Exactly solvable pieces for the mixed-spin (1/2, 1) Heisenberg model on a 1/3-depleted body-centred cubic lattice, J = (1, 1, 1)

Spins 1/2 (A and B sites) and 1 (C sites) sit on an infinite body-centred cubic lattice with 1/3 of its sites removed. Its 3D cell has four sites (A, B, C1, C2), and B(−1,0,0) is B shifted by (−1,0,0) cells. Each cell's ten bonds form three symmetry classes:
class 1, J₁ = 1: A–B, A–B(−1,0,0), A–B(0,−1,0), A–B(−1,−1,0) (making sheets)
class 2, J₂ = 1: A–C1, A–C1(−1,0,0), A–C2(0,0,−1), A–C2(−1,0,−1) (making one-dimensional strands)
class 3, J₃ = 1: C1–C2, C1–C2(−1,0,0) (making chains)
H = Σ J Sᵢ·Sⱼ counts each bond once, with ħ = 1. Bound the ground-state energy per site, e.

Decimal bounds are rounded outwards (lower ones down, upper ones up). Gaps and percentages come from the printed numbers.

Let cₖ be the mean of ⟨S·S⟩ over class k. The classes have 1, 1 and 1/2 bonds per site, so e = c₁ + c₂ + (1/2)c₃. An operator inequality on a small piece, averaged over its symmetry copies, constrains c₁, c₂ and c₃ in any state. Minimizing e under such constraints gives a lower bound. A piece's sites are numbered as listed, and a sum of spins shares its letter with its quantum number.

Single bonds allow −3/4 ≤ c₁ ≤ 1/4 for spins 1/2 and 1/2, −1 ≤ c₂ ≤ 1/2 for spins 1/2 and 1 and −2 ≤ c₃ ≤ 1 for spins 1 and 1, so e ≥ −11/4, with the optimum c = (−3/4, −1, −2).

Stars.
(a) On the four-arm star {A, B, B(−1,0,0), B(0,−1,0), B(−1,−1,0)}, K = S₂+S₃+S₄+S₅ and T = S₁+K give S₁·K = (1/2)T(T+1) − (1/2)K(K+1) − 3/8, with minimum −3/2 at (K, T) = (2, 3/2) (next −1 at (1, 1/2), then 0 at (0, 1/2)). Its four bonds of class 1 give 4c₁ ≥ −3/2, which the last optimum's −3 violates.
(b) On the four-arm star {C1, A, A(1,0,0), C2, C2(−1,0,0)}, K = S₂+S₃+S₄+S₅ and T = S₁+K give S₁·K = (1/2)T(T+1) − (1/2)K(K+1) − 1, with minimum −4 at (K, T) = (3, 2) (next −3 at (2, 1), then −2 at (1, 0)). Its bonds 1–2, 1–3 (class 2) and 1–4, 1–5 (class 3) give 2c₂ + 2c₃ ≥ −4, which the last optimum's −6 violates.
(c) On the eight-arm star {A, B, B(−1,0,0), B(0,−1,0), B(−1,−1,0), C1, C1(−1,0,0), C2(0,0,−1), C2(−1,0,−1)}, K = S₂+…+S₉ and T = S₁+K give S₁·K = (1/2)T(T+1) − (1/2)K(K+1) − 3/8, with minimum −7/2 at (K, T) = (6, 11/2) (next −3 at (5, 9/2), then −5/2 at (4, 7/2)). Its bonds 1–2, 1–3, 1–4, 1–5 (class 1) and 1–6, 1–7, 1–8, 1–9 (class 2) give 4c₁ + 4c₂ ≥ −7/2, which the last optimum's −7 violates.
By (a), (b) and (c), e = (1/8)(4c₁) + (1/4)(2c₂ + 2c₃) + (1/8)(4c₁ + 4c₂) ≥ −3/16 − 1 − 7/16 = −13/8, now at c = (−3/8, −1/2, −3/2).

Complete multipartite pieces.
(d) On the square {A, C1(0,0,−1), C2(0,0,−1), C2(−1,0,−1)} (opposite corners first), K = S₁+S₂, L = S₃+S₄ and T = K+L give K·L = (1/2)T(T+1) − (1/2)L(L+1) − (1/2)K(K+1), with minimum −9/2 at (K, L, T) = (3/2, 2, 1/2) (next −3 at (3/2, 2, 3/2)). Its bonds 1–3, 1–4 (class 2) and 2–3, 2–4 (class 3) give 2c₂ + 2c₃ ≥ −9/2, which the last optimum's −4 satisfies.
They gain nothing, as c = (−3/8, −1/2, −3/2) still satisfies all 6 inequalities kept for these pieces. The others aren't listed here.

Trial states give upper bounds.
Put B and C1 down and A and C2 up, reversing with each step along the third axis. Then 4 of 4, 4 of 4 and 2 of 2 bonds are antiparallel, so c = (−1/4, −1/2, −1) and e ≤ −5/4 = −1.25.
On each antiparallel bond, with i up and j down, now apply exp(−2iθ SˣᵢSʸⱼ), and write s = sin θ, u = cos θ. These gates commute, and a partner of spin S shortens a site's mean spin by u^(2S). Summing 2S over a site's partners gives m = 12 (A), 4 (B) and 6 (C1, C2). With g = uᵐ⁻¹, a gated bond's ⟨S·S⟩ is multiplied by gᵢgⱼ + s(gᵢ + gⱼ):
  c₁ = −(1/4)u¹⁴ − (1/4)su³ − (1/4)su¹¹
  c₂ = −(1/2)u¹⁶ − (1/2)su⁵ − (1/2)su¹¹
  c₃ = −u¹⁰ − 2su⁵
At s = 0.14, c ≈ (−0.2830, −0.5562, −1.1722) and e ≤ −1.4253.

Each row keeps the pieces above it, except in the last column. Gaps run from the exact fractions above to the −1.4253 of the gated state, relative to its magnitude.
pieces added | inequalities kept for these pieces (the strongest for each left side) | e ≥ | gap | e ≥ from these and single bonds
single bonds | 6 | −2.7500 | 93% | −2.7500
stars | 11 | −1.6250 | 14% | −1.6250
complete multipartite pieces | 6 | −1.6250 | 14% | −1.8750
The last column also rests on:
  4c₁ + 2c₂ ≥ −3, from equal weights on the complete bipartite graph of 2 + 3 sites {A, A(1,0,0), B, B(0,−1,0), C1}
  for complete multipartite pieces, e = (1/4)(2c₂ + 2c₃) + (1/4)(4c₁ + 2c₂) ≥ −9/8 − 3/4 = −15/8
Of the inequalities kept in all rows together, twelve aren't printed above, as no bound in the table needs them.

So −1.6250 ≤ e ≤ −1.4253. The gated state leaves slack 0.3680 in (a), 0.5432 in (b) and 0.1432 in (c). Multiplied by 1/8, 1/4 and 1/8, that is 23%, 68% and 9% of the gap of 0.1997. With e ≤ −1.4253, single bonds and the lettered inequalities force −0.375 ≤ c₁ ≤ 0.025; −0.900 ≤ c₂ ≤ −0.100; −1.900 ≤ c₃ ≤ −1.100. Separable pairs have c₃ ≥ −1, so there are entangled bonds in class 3.

Varying J₂ alone also uses:
  2c₃ ≥ −3, from equal weights on the two-arm star {C1, C2, C2(−1,0,0)}
  4c₂ ≥ −5/2, from equal weights on the four-arm star {A, C1, C1(−1,0,0), C2(0,0,−1), C2(−1,0,−1)}
The bound is then a broken line:
J₂ | optimal c | e ≥
0 to 3/2 | (−3/8, −1/2, −3/2) | −9/8 − (1/2)J₂
3/2 to 2 | (−1/4, −5/8, −11/8) | −15/16 − (5/8)J₂